Free energy of the Ising ferromagnet on the checkerboard lattice with two types of bond

The infinite checkerboard lattice has sites A and B in each cell (x,y). With a bare letter meaning cell 0, the bonds of type 1 are the translates of A–A(1,0), A–B(1,0), A–B(0,−1) and B–B(0,1); those of type 2 are the translates of A–B and A–B(1,−1). Each site has a spin + or −, and δᵢⱼ is 1 for equal spins and 0 otherwise. The Boltzmann weight has a factor (3/2)^δᵢⱼ for each bond of type 1 and 3^δᵢⱼ for each bond of type 2. Up to a shift of the energy's zero, that is H = −ΣJσᵢσⱼ with βJ₁ = 0.203 and βJ₂ = 0.549. Z sums these weights on a box of N sites with free boundaries. Bound p = lim (ln Z)/N, which is −βf per site.

Bounds are rounded outwards (lower ones down, upper ones up). Gaps and percentages come from the printed numbers.

Give the states +, − independent probabilities (32/33, 1/33) on every site. By Gibbs–Bogoliubov, p is at least any state's entropy plus its mean log weight, here 0.1358 + 1.8825 ln(3/2) + 0.9412 ln 3, so p ≥ 1.9331.

Order the sites by y, then x, then letter, and write the weight as a product of one factor W per site, which depends on that site and on a few earlier ones, its shield. Summing over the last site turns its W into a number R(shield), and so on backwards, so each site multiplies Z by between min R and max R. Moving a positive factor from some sites in one W to their translates in another leaves p unchanged, and can make R more even. Each site is numbered 0, and its shield 1, 2, … is the first k of its list.
A: A(−1,0), B(1,−1), B(0,−1), B(2,−1), B(−1,0), B(3,−1), B(−2,0), B(4,−1), B(−3,0), B(5,−1), B(−4,0)
B: A, A(−1,0), B(0,−1), B(−1,0), B(−2,0), B(1,−1), B(2,−1), B(−3,0), B(3,−1), B(4,−1), B(−4,0)
Shield states are listed up to reversing all spins.

With nothing moved, only the sites that interact with site 0 matter.
A: W = (3/2)^(δ₀₁ + δ₀₃) · 3^δ₀₂, so R(+++) = 27/4 + 1 = 31/4, R(++−) = R(+−−) = 9/2 + 3/2 = 6, R(+−+) = 9/4 + 3 = 21/4.
B: W = (3/2)^(δ₀₂ + δ₀₃) · 3^δ₀₁, so R(+++) = 27/4 + 1 = 31/4, R(++−) = R(+−+) = 9/2 + 3/2 = 6, R(+−−) = 3 + 9/4 = 21/4.
Hence 21/4 × 21/4 ≤ e^(2p) ≤ 31/4 × 31/4, and 1.658 ≤ p ≤ 2.048.

At k = 3, move factors from 1,3 of A to 0,2 of A; 1,2 of B to 0,1 of A and 1,3 of B to 0,3 of A.
A: W = (3/2)^(δ₀₁ + δ₀₃) · 3^δ₀₂ · (8/9)^(δ₀₂ − δ₁₃) · (6/5)^(δ₀₁ + δ₀₃), so R(+++) = 243/25 + 9/8 = 2169/200, R(++−) = R(+−−) = 24/5 + 9/5 = 33/5, R(+−+) = 729/200 + 3 = 1329/200.
B: W = (3/2)^(δ₀₂ + δ₀₃) · 3^δ₀₁ · (5/6)^(δ₁₂ + δ₁₃), so R(+++) = 75/16 + 25/36 = 775/144, R(++−) = R(+−+) = 15/4 + 5/4 = 5, R(+−−) = 3 + 9/4 = 21/4.
Hence 33/5 × 5 ≤ e^(2p) ≤ 2169/200 × 775/144, and 1.748 ≤ p ≤ 2.034.

At k = 4, move factors from 1,2 of A to 0,4 of A; 1,3 of A to 0,2 of A; 2,3 of A to 0,4 of B; 1,2 of B to 0,1 of A and 1,3 of B to 0,3 of A.
A: W = (3/2)^(δ₀₁ + δ₀₃) · 3^δ₀₂ · (9/7)^(δ₀₄ − δ₁₂ − δ₂₃) · (7/6)^(δ₀₂ − δ₁₃) · (5/4)^(δ₀₁ + δ₀₃), so R(++++) = 8.203 + 0.519 = 8.722, R(+++−) = 6.380 + 0.667 = 7.047, R(++−+) = R(+−−−) = 6.563 + 1.458 = 8.021, R(++−−) = R(+−−+) = 5.104 + 1.875 = 6.979, R(+−++) = 3.874 + 3.000 = 6.874, R(+−+−) = 3.0134 + 3.8571 ≈ 6.871.
B: W = (3/2)^(δ₀₂ + δ₀₃) · 3^δ₀₁ · (9/7)^δ₀₄ · (4/5)^(δ₁₂ + δ₁₃), so R(++++) = 972/175 + 16/25 = 1084/175, R(+++−) = R(++−−) = R(+−+−) = 108/25 + 144/175 = 36/7, R(++−+) = R(+−++) = 162/35 + 6/5 = 204/35, R(+−−+) = 27/7 + 9/4 = 171/28, R(+−−−) = 3 + 81/28 = 165/28.
Hence, rounding outwards, 6.870 × 36/7 ≤ e^(2p) ≤ 8.722 × 1084/175, and 1.782 ≤ p ≤ 1.995.

Next, arbitrary moved factors are optimized for each side separately, the lower one by a local search, which tries breaking the symmetry only up to k = 10. The upper bound is then the Markov entropy decomposition, which replaces the entropy per site by that of a site given its shield. Gaps are relative to Δ = p − 1.6479, the gain over uniformly random states, which is 0.293 at the midpoint of the best bounds.
k | shield states | p ≥ | p ≤ | gap/Δ | time
3 | 8 | 1.939 | 2.008 | 24% | 0.1 s
4 | 16 | 1.939 | 1.976 | 13% | 0.1 s
5 | 32 | 1.939 | 1.964 | 8.5% | 0.2 s
6 | 64 | 1.940 | 1.957 | 5.8% | 0.3 s
7 | 128 | 1.9400 | 1.9495 | 3.2% | 0.5 s
8 | 256 | 1.9400 | 1.9477 | 2.6% | 0.8 s
9 | 512 | 1.9400 | 1.9446 | 1.6% | 2 s
10 | 1,024 | 1.9400 | 1.9428 | 0.96% | 9 s
11 | 2,048 | 1.9400 | 1.9425 | 0.85% | 9 s

Adding B(2,−1) for A and B(−1,0) for B at k = 4 divides the gap by 1.9, while adding B(−4,0) for A and B(−4,0) for B at k = 11 removes 11% of it. The table's best lower bound uses factors that break the symmetry as the product state does. The symmetric ones found give only 1.897. The Bethe approximation, 1.9386, lies 0.48% of Δ below the best lower bound. At k = 9, the upper bound is 2.048 with nothing moved, no better with one-site factors, 1.9476 with pairs, no better with triples and 1.9446 with four-site factors, as with all factors.

The local distribution that attains the k = 11 upper bound has, uncertified, ⟨δᵢⱼ⟩ = 0.903 on type 1 and ⟨δᵢⱼ⟩ = 0.921 on type 2, against 0.941 and 0.941 in the product state. With the weight 3^(δᵢⱼ) changed to w^(δᵢⱼ), w = 30/11 gives p ≤ 1.8558 and w = 33/10 gives p ≤ 2.0312. As p is convex in ln w, with slope ⟨δᵢⱼ⟩ on type 2, chords to p ≥ 1.9400 prove 0.883 ≤ ⟨δᵢⱼ⟩ ≤ 0.957, averaged over bonds of type 2.